Two-dimensional H₂⁺ at a bond length of 2, odd in x and z: a short moment bootstrap, with its complete proof

An electron moves in the xz plane around two fixed nuclei on the z axis: A, of charge 1, at z = −1, and B, of charge 1, at z = 1. Its distances are a from A and b from B. E is the lowest level that is odd in x and z. In atomic units, without the constant Coulomb energy between A and B,
  H = −∇²/2 + V, with V = −1/a − 1/b.
A large variational calculation gives E ≈ −0.345427 (computed), and the continuum for this symmetry starts at 0. The task is to bound E from below without a basis set, by a proof that can be checked by hand.

Use the elliptic coordinates λ = (a + b)/2 and μ = (a − b)/2, and let p = λ² − μ², so that λ ≥ 1, −1 ≤ μ ≤ 1 and V = −2λ/p. The lowest state is unique and has no nodes beyond those that its symmetry forces, so it is χ times a function of λ and μ that is even in μ, where χ = xz. As ∇²χ = 0, ∇²(χf) = χΔf, where Δf = ∇²f + 2∇χ·∇f/χ. Then
  |∇λ|² = (λ² − 1)/p, |∇μ|² = (1 − μ²)/p, ∇λ·∇μ = 0, Δλ = 5λ/p − 2/(λp), Δμ = 2/(μp) − 5μ/p.

Let ψ be the lowest state, ⟨X⟩ the mean of X with weight |ψ|², and g = ∇ ln(ψ/χ). For any function f, ⟨f(H − E)⟩ = 0, which after integrating by parts reads
  ⟨f|g|²/2 + f(V − E) − Δf/4⟩ = 0.
For any vector field Y, integrating by parts gives
  ⟨Y·g + div Y/2⟩ = 0,
where div includes the weight |χ|², so that div(h∇v) = ∇h·∇v + hΔv. Here Y and ∇f must stay bounded near the charges, have no jumps, and grow at most like a power, so that no boundary term is left. The bootstrap keeps a few of these identities, forgets that they come from a wave function, and allows any probability distribution of the configuration and of g that satisfies them. The bound is the lowest energy of any allowed distribution. An identity that this distribution already satisfies can't improve it alone. One that it violates may not either, if other distributions tie with it. To prove a bound, add the identities with multipliers, so that f and Y become sums. Completing the square in g gives
  ⟨f(V − E) − Δf/4 + div Y/2 − |Y|²/(2f)⟩ ≤ 0, provided that f ≥ 0.
So if the function in these brackets is nowhere negative with E₀ in place of E, then (E − E₀)⟨f⟩ ≥ 0, and E ≥ E₀. “Proved” means that this was verified rigorously for all configurations by Bernstein subdivision. Proved bounds are rounded outwards. Limits are for ε → 0⁺, and a vanishing probability can still add to a mean that is large there. The distributions are rounded, so they meet even the kept identities only to within about 3% of their terms.

Each round scans a list of 15 simple identities for single additions, taking each f with its matching Y. It also looks for groups, by adding all the identities up to some degree and, if they gain, dropping the least useful in turn. It sets aside additions that gain too little, are numerically doubtful, or would make more than 7 identities in all. Of the rest it keeps the one with the largest estimate of ln(old gap/new gap)/(n + 1), even if another has a better bound. Here n is the number of identities added, and the gap is to the computed E. Any other additions shown are picked afterwards, and only if their bounds are worse and don't nearly tie. The tests on the distributions also come afterwards, and play no part in the choice.

Start with (1) and (2):
  (1) f = 1: ⟨|g|²⟩/2 − 2⟨λ/p⟩ − E = 0.
  (2) Y = ∇λ: ⟨∇λ·g⟩ + 5⟨λ/p⟩/2 − ⟨1/(λp)⟩ = 0.
With f = 1 and Y = 1.34∇λ, E ≥ −0.9 is proved.
The allowed distribution with the lowest energy is about this one (computed), which no wave function has:
  probability 1 at λ = 1/ε + 1, μ = 0 (far away, in the midplane), with g = −1.34∇λ
  probability 1.8ε at λ = 1 + ε, μ = 1 (at B), with g = −1.34∇λ

Round 1. Some of the candidate identities, tested on this distribution with E = −0.9:
  (3) f = λ: ⟨λ|g|²⟩/2 + ⟨1/(λp)⟩/2 − 5⟨λ/p⟩/4 − 2⟨λ²/p⟩ − E⟨λ⟩ = 0.
    Here the left side tends to +∞.
  (4) Y = μ∇μ: ⟨μ∇μ·g⟩ + 3⟨1/p⟩/2 − 3⟨μ²/p⟩ = 0.
    Here the left side is 0 + 1.35 − 2.70 ≈ −1.35.
  (5) f = μ²: ⟨μ²|g|²⟩/2 − 3⟨1/p⟩/2 + 3⟨μ²/p⟩ − 2⟨λμ²/p⟩ − E⟨μ²⟩ = 0.
    Here the left side is 0 − 1.35 + 2.70 − 1.80 + 0 ≈ −0.45.
  (6) Y = μ²∇λ: ⟨μ²∇λ·g⟩ + 5⟨λμ²/p⟩/2 − ⟨μ²/(λp)⟩ = 0.
    Here the left side is 0 + 2.25 − 0.90 ≈ 1.35.
Adding identities to those kept so far would give (computed):
  (3): E ≥ −0.42
  (4): E ≥ −0.63
  (5) and (6): E ≥ −0.65
Keep (3). With f = 1 + 0.2λ and Y = 1.7∇λ, E ≥ −0.419 is proved.
The allowed distribution with the lowest energy is about this one (computed), which no wave function has:
  probability 1 at λ = 3.1, μ = 1 (on the axis, 2.1 from B), with g = −1.05∇λ
  probability 0.25ε at λ = 1 + ε, μ = 1 (at B), with g = −1.42∇λ

Round 2. Some of the candidate identities, tested on this distribution with E = −0.419:
  (4) as above.
    Here the left side is 0 + 0.362 − 0.723 ≈ −0.361.
Adding identities to those kept so far would give (computed):
  (4): E ≥ −0.385
Keep (4). The optimum is near f = 1 + 0.149λ and Y = 1.46∇λ − 0.15μ∇μ.
The search goes on, and adds identities in one more round. A short proof is then sought for each round in turn, from the last back, and this is the latest round that gives one. The best bound proved along the way, by Bernstein subdivision, is E ≥ −0.37, with f = 1 + 3.77λ + 0.2λμ² and Y = (4.9 + 3λ)∇λ − 0.6μ∇μ.

For a short proof, settle for E₀ = −0.39. Try larger and larger scales for the multipliers, rounding them to whole numbers one at a time and optimizing the rest again. The shortest proof found has f = 17 + 3λ and Y = 26∇λ − 3μ∇μ. Then
  Δf = 3(5λ − 2/λ)/p
  div Y = −(52/λ + 9 − 130λ − 18μ²)/p
  |Y|² = 676(λ² − 1)/p + 9μ²(1 − μ²)/p
  U = f(V − E₀) − Δf/4 + div Y/2 = (−24.5/λ − 0.25(18 − 109λ + 24λ² − 36μ²) + 0.39p(17 + 3λ))/p
No term of f is negative, so it remains to show that 2fU ≥ |Y|². Multiply by D = 50λ(λ² − μ²), which is positive:
  2DU = −2450 − 450λ + 2725λ² + 63λ³ + 237λμ² + 117λ⁴ − 117λ²μ²
  D|Y|² = −33800λ + 33800λ³ + 450λμ² − 450λμ⁴
  N = D(2fU − |Y|²) = −41650 + 18800λ + 44975λ² − 24554λ³ + 3579λμ² + 2178λ⁴ − 1278λ²μ² + 351λ⁵ − 351λ³μ² + 450λμ⁴
Take out squares, and factors that can't be negative in any configuration:
  N = 1300λ(3 − λ)²(λ − 1) + 350(10 − λ²)²(λ − 1) + 69λ(10 − 3λ)²(λ − 1) + 337(10 − 3λ)²(λ² − 1)/5 + 3λ(1 − μ²)(548 + 117λ)(λ − 1) + 90 + 43λ²/5 + 1935λμ² + 2λ⁴/5 + 15λ²μ² + λ⁵ + 450λμ⁴
In the final forms, every term is a product of squares and of factors that are nonnegative in the allowed ranges, so N ≥ 0 everywhere, and E ≥ −0.39.